Random springs in a harmonic three-dimensional Lieb lattice: the zero-point energy

Atoms of mass 1 on the infinite three-dimensional Lieb lattice (A sites at the corners of cubes and B sites on their edges) have one displacement x each. An A site (1/4 of all) has 6 neighbours, and a B site has 2 neighbours. A bond costs ½K(x_i − x_j)², with K = 1. Independently, with probability 3/4, each bond has its stiffness multiplied by 4.
Bound the quantum ground-state energy per atom, e, with ħ = 1.

Bounds and ranges, including those in percent, are rounded outwards (lower ends down, upper ends up). Gaps and other percentages come from the printed bounds.

Let ξ = 1 or 4 be the factor on a bond's stiffness, so that ξ_k = ⟨ξᵏ⟩ = 13/4, 49/4, 193/4, 769/4, 3073/4. With D the force-constant matrix in mass-weighted coordinates, e = ½ tr √D per atom. This is 0.79986 to 0.79992 if every ξ = 1, and 1.59972 to 1.59984 if every ξ = 4. It is jointly concave in the ξ's and, as a trace norm, jointly convex in their square roots. By Jensen's inequality, the uniform crystal with ξ = 13/4 gives e ≤ 1.4421, and that with ξ = 49/16 = ⟨√ξ⟩² gives e ≥ 1.3997. The latter is also the energy of two pure domains, up to rounding.

At most μ₀ = 1 mode per atom can have ω > 0. The moments μ_k = tr Dᵏ per atom are sums over closed walks on the springs. Staying on one has the weight K(1/m_i + 1/m_j), and stepping to another at the same atom ±K/m. Using one bond j times brings a factor ξ_j:
μ₁ = 3ξ₁ = 39/4
μ₂ = 6ξ₂ + 9ξ₁² = 2697/16
μ₃ = 12ξ₃ + 54ξ₁ξ₂ + 30ξ₁³ = 120279/32
μ₄ = 24ξ₄ + 144ξ₁ξ₃ + 81ξ₂² + 330ξ₁²ξ₂ + 90ξ₁⁴ = 11787513/128
μ₅ = 48ξ₅ + 360ξ₁ξ₄ + 450ξ₂ξ₃ + 1050ξ₁²ξ₃ + 1200ξ₁ξ₂² + 1500ξ₁³ξ₂ + 180ξ₁⁵ = 600114861/256

Now 2e sums ω over the modes, and μ_k sums ω²ᵏ. By Hölder's inequality, e ≤ ½√(μ₀μ₁) ≤ 1.5613 and e ≥ ½√(μ₁³/μ₂) ≥ 1.1724. Polynomials that are nonnegative for ω ≥ 0 and have no odd power beyond ω, summed over the modes, do better:
(ω − 2)²(ω − 5)²(ω² + 14ω + 59) = ω⁶ − 68ω⁴ + 2211ω² − 6860ω + 5900 ≥ 0, so 13720e ≤ 5900μ₀ + 2211μ₁ − 68μ₂ + μ₃, or e ≤ 1.4398.
ω(ω − 3)²(ω − 5)²(79ω³ + 1264ω² + 7201ω + 15360) = 79ω⁸ − 5597ω⁶ + 145549ω⁴ − 2066175ω² + 3456000ω ≥ 0, so 6912000e ≥ 2066175μ₁ − 145549μ₂ + 5597μ₃ − 79μ₄, or e ≥ 1.3561.

Such polynomials with n double roots need the moments up to μ_2n, and the best roots are Gauss nodes. The moments are exact, from an expansion in the fluctuations of ξ with the listed number of terms.
n | μ_2n/μ_(2n−1) | terms | e ≥ | e ≤ | gap/upper bound | seconds from n − 1 to n
2 | 24.5 | 202 | 1.366 | 1.439 | 5.1% | 0.002
3 | 26.0 | 1294 | 1.393 | 1.427 | 2.4% | 0.004
4 | 26.7 | 8213 | 1.4082 | 1.4216 | 0.94% | 0.02
5 | 27.1 | 51059 | 1.4142 | 1.4207 | 0.46% | 0.1
6 | 27.5 | 312768 | 1.4164 | 1.4201 | 0.26% | 1
7 | 27.9 | 1911012 | 1.41789 | 1.41983 | 0.14% | 10
In all, 1.41789 ≤ e ≤ 1.41983.

The random mixture lies 1.2% to 1.5% above two pure domains. At other probabilities, with n = 6:
probability | μ₁ | μ₂ | e ≥ | e ≤ | excess over domains
0.1 | 3.9 | 30.21 | 0.8833 | 0.8897 | 0.3% to 1.2%
0.25 | 5.25 | 56.0625 | 1.0128 | 1.0198 | 1.2% to 2.0%
0.5 | 7.5 | 107.25 | 1.2208 | 1.2265 | 1.7% to 2.3%
0.9 | 11.1 | 210.21 | 1.52739 | 1.52972 | 0.4% to 0.7%